The magnetization curve of the spin-1 Heisenberg J₁–J₂ chain with single-ion anisotropy

Each site n ∈ ℤ has a spin Sₙ of length 1 (ħ = 1), and

H = H₀ − h Sᶻ_total, with H₀ = Σₙ [Sₙ·Sₙ₊₁ + 2 Sₙ·Sₙ₊₂ + (Sᶻₙ)²].

Bound M, the ground state's Sᶻ per site, for h ≥ 0.

Bounds on energies, M and h are rounded outwards (lower ones down, upper ones up). Widths come from the printed bounds.

Let e(h) be the ground-state energy per site. At h = 8, the translates of

K = 0.5 S₁·S₂ + 0.5 S₂·S₃ + 2 S₁·S₃ + 0.5 (Sᶻ₁)² + 0.5 (Sᶻ₃)² − 3.75 Sᶻ₁ − 0.5 Sᶻ₂ − 3.75 Sᶻ₃

add up to H. The lowest sectors of K begin at −5.309 for total Sᶻ = 0 (7 states), −(27 + √241)/8 ≈ −5.316 for 1 (6), −5.25 for 2 (3) and −4 for 3 (1). So e(8) ≥ −5.316.

Below, L ≤ e comes in the same way from clusters of up to seven spins, with optimized weights. These are separate certificates, which are not printed, and L(8) = −4.785 improves on the bound from K. A matrix-product state with ⟨H₀⟩ ≤ ε and magnetization m (both rounded safely) gives e ≤ U = ε − hm, rounded up. Reversing all spins shows that M ≥ 0 for h > 0. A ground state at h is a trial state at h′, so (h′ − h)M ≤ U(h) − L(h′), and the best h′ on each side gives the last column. A cluster certificate proves M = 1 for h > 11.126.

h | ε | m | U | L | proved M
0 | −2.2351 | 0 | −2.2351 | −2.423 | within ±0.16
1 | −2.194 | 0.063 | −2.257 | −2.455 | 0 to 0.24
2 | −2.0765 | 0.1415 | −2.3595 | −2.554 | 0 to 0.31
3 | −1.8804 | 0.2199 | −2.5401 | −2.719 | 0.04 to 0.38
4 | −1.5972 | 0.3008 | −2.8004 | −2.973 | 0.12 to 0.47
5 | −1.221 | 0.3843 | −3.1425 | −3.294 | 0.21 to 0.54
6 | −0.7514 | 0.4697 | −3.5696 | −3.726 | 0.29 to 0.61
7 | −0.1997 | 0.5546 | −4.0819 | −4.221 | 0.39 to 0.69
8 | 0.4199 | 0.6372 | −4.6777 | −4.785 | 0.47 to 0.77
9 | 1.1266 | 0.7203 | −5.3561 | −5.461 | 0.57 to 0.84
10 | 2.0306 | 0.8153 | −6.1224 | −6.204 | 0.66 to 0.90
11 | 3.5584 | 0.9601 | −7.0027 | −7.018 | 0.79 to 0.998
12 | 4 | 1 | −8 | −8 | 1

The trial magnetization rises at every step of this grid until it saturates.

At h = 6, the rows 4 and 8 give (−2.973 + 3.5696)/2 ≤ M ≤ (−3.5696 + 4.785)/2. That interval depends on the cluster as follows. The row S₁S₂S₃ beats the −5.316 of K on the same cluster, because K has simple weights in place of the optimal ones.

cluster | L(4) | L(8) | M(6) | width, as a part of saturation | time
S₁S₂S₃ | −3.574 | −5.284 | 0 to 0.86 | 86% | 0.04 s
S₁…S₄ | −3.475 | −5.276 | 0.04 to 0.86 | 82% | 0.05 s
S₁…S₅ | −3.11 | −4.913 | 0.22 to 0.68 | 46% | 0.2 s
S₁…S₆ | −3.087 | −4.905 | 0.24 to 0.67 | 43% | 0.6 s
up to 7 spins | −2.973 | −4.785 | 0.29 to 0.61 | 32% | 2 s

The rounded table can't prove an exactly flat plateau, but it limits how wide one can be. A state of magnetization M has ⟨H₀⟩ ≥ L + hM for every row of the first table. To be a ground state it must lie at or below every trial energy, which is possible only between the fields listed here for chosen values of M.

M | ⟨H₀⟩ ≥ | lowest h | highest h
0 | −2.423 | 0 | (−2.0765 + 2.423)/0.1415 ≤ 2.45
1/2 | −0.721 | (−0.721 + 1.5972)/(0.5 − 0.3008) ≥ 4.39 | (0.4199 + 0.721)/(0.6372 − 0.5) ≤ 8.32